Temple and Lehmann bounds for a well behind a barrier in the s wave

In the continuum in three dimensions, H = −∇² + V(r) (ħ = 1, mass ½), with V(r) = 4(r² − 2)e^(−r²/2). Bound the lowest level E with ℓ = 0, using N-term polynomials in r times r e^(−1.5r) or in r² times r e^(−0.9r²) as reduced radial functions. Errors are relative to the binding energy.

Bounds are rounded outwards (lower ones down, upper ones up). Errors and the gap come from the printed numbers.

Temple's bound, E ≥ ⟨H⟩ − σ²/(ρ − ⟨H⟩) with σ² = ⟨H²⟩ − ⟨H⟩², follows from (H − E)(H − ρ) ≥ 0. It needs a ρ above ⟨H⟩ and no higher than the rest of this sector's spectrum. Bargmann's limit on the number of levels, ∫ r max(−V, 0) dr ≈ 2.943, doesn't exclude a second one, but a validated node count does, so ρ = 0. For reference, node counting gives −1.118012 < E < −1.118011. The tables give the N-term Ritz upper bound, that state's variance and Temple bound, and Lehmann's lower bound. Brackets give errors from the middle of the node count's interval.

For u = r e^(−1.5r), Hu/u = 3/r − 2.25 − 8e^(−0.5r²) + 4r²e^(−0.5r²). ⟨1/r⟩ = 3/2 = 1.5, ⟨e^(−0.5r²)⟩ ≈ 0.61969033 and ⟨r²e^(−0.5r²)⟩ ≈ 0.45172650, so ⟨H⟩ ≈ −0.900617. The square is 9/r² − 13.5/r + 5.0625 − 48e^(−0.5r²)/r + 36e^(−0.5r²) + 24r e^(−0.5r²) − 18r²e^(−0.5r²) + 64e^(−r²) − 64r²e^(−r²) + 16r⁴e^(−r²), so ⟨H²⟩ ≈ 40.5000 − 20.2500 + 5.0625 − 55.8765 + 22.3089 + 11.2588 − 8.1311 + 29.1544 − 15.3645 + 4.0619 ≈ 12.724 and σ² ≈ 11.913. Temple subtracts 11.913/0.90062 ≈ 13.23.
With u normalized and ru added, the matrices of 1, H and H² are S ≈ [[1, 1], [1, 1.33333]], H ≈ [[−0.900617, −0.917799], [−0.917799, 0.16536]] and G ≈ [[12.7243, −5.29076], [−5.29076, 8.94457]]. From the unrounded entries, Ritz's equation is λ² − 2.40041λ − 2.97385 ≈ 0. Lehmann's bound, the best Temple bound in the span, is the root below ρ of det(G − ρH − λ(H − ρS)), here λ² − 15.8010λ − 86.5761 ≈ 0.
N | Ritz | its σ² | its Temple bound | Lehmann
1 | −0.90 (19%) | 11.9 | −14.2 (1170%) | −14.2 (1170%)
2 | −0.90 (19%) | 11.5 | −13.7 (1130%) | −4.31 (286%)
3 | −1.01 (9.7%) | 3.12 | −4.10 (267%) | −1.83 (64%)
4 | −1.097 (1.9%) | 0.306 | −1.38 (23%) | −1.37 (23%)
6 | −1.1125 (0.49%) | 1.086 | −2.09 (87%) | −1.26 (13%)
8 | −1.1164 (0.14%) | 0.124 | −1.23 (10%) | −1.130 (1.1%)
At N = 8 (1.6 s), the Ritz state's innermost 1% of probability carries 74% of σ², and its outermost 1% carries 2%.

For u = r e^(−0.9r²), Hu/u = 5.4 − 3.24r² − 8e^(−0.5r²) + 4r²e^(−0.5r²). ⟨r²⟩ = 5/6 ≈ 0.83333333, ⟨e^(−0.5r²)⟩ = 54√46/529 ≈ 0.69233614 and ⟨r²e^(−0.5r²)⟩ = 810√46/12167 ≈ 0.45152357, so ⟨H⟩ ≈ −1.032595. The square is 29.16 − 34.992r² + 10.4976r⁴ − 86.4e^(−0.5r²) + 95.04r²e^(−0.5r²) − 25.92r⁴e^(−0.5r²) + 64e^(−r²) − 64r²e^(−r²) + 16r⁴e^(−r²), so ⟨H²⟩ ≈ 29.16000 − 29.16000 + 12.15000 − 59.81784 + 42.91280 − 12.72119 + 32.98767 − 17.67197 + 3.94464 ≈ 1.78411 and σ² ≈ 0.71786. Temple subtracts 0.71786/1.0326 ≈ 0.6952.
Adding r²u gives S ≈ [[1, 0.833333], [0.833333, 1.15741]], H ≈ [[−1.03259, −0.899043], [−0.899043, 1.35277]] and G ≈ [[1.78411, 2.24607], [2.24607, 15.0124]]. From the unrounded entries, Ritz's equation is λ² − 3.57705λ − 4.76311 ≈ 0. Lehmann's is λ² − 4.10385λ − 9.85829 ≈ 0.
N | Ritz | its σ² | its Temple bound | Lehmann
1 | −1.032 (7.7%) | 0.718 | −1.73 (55%) | −1.73 (55%)
2 | −1.033 (7.6%) | 0.742 | −1.76 (57%) | −1.70 (52%)
3 | −1.107 (0.98%) | 0.0622 | −1.164 (4.1%) | −1.153 (3.1%)
4 | −1.1098 (0.73%) | 0.0749 | −1.178 (5.4%) | −1.153 (3.1%)
6 | −1.1163 (0.15%) | 0.0150 | −1.130 (1.1%) | −1.1224 (0.39%)
8 | −1.11750 (0.046%) | 0.004582 | −1.1217 (0.33%) | −1.11899 (0.088%)
At N = 8 (60 ms), the Ritz state's innermost 1% of probability carries 2% of σ², and its outermost 1% carries 62%.

With ρ = 0, the tables give at best −1.11899 ≤ E ≤ −1.11750, a gap of 0.13%.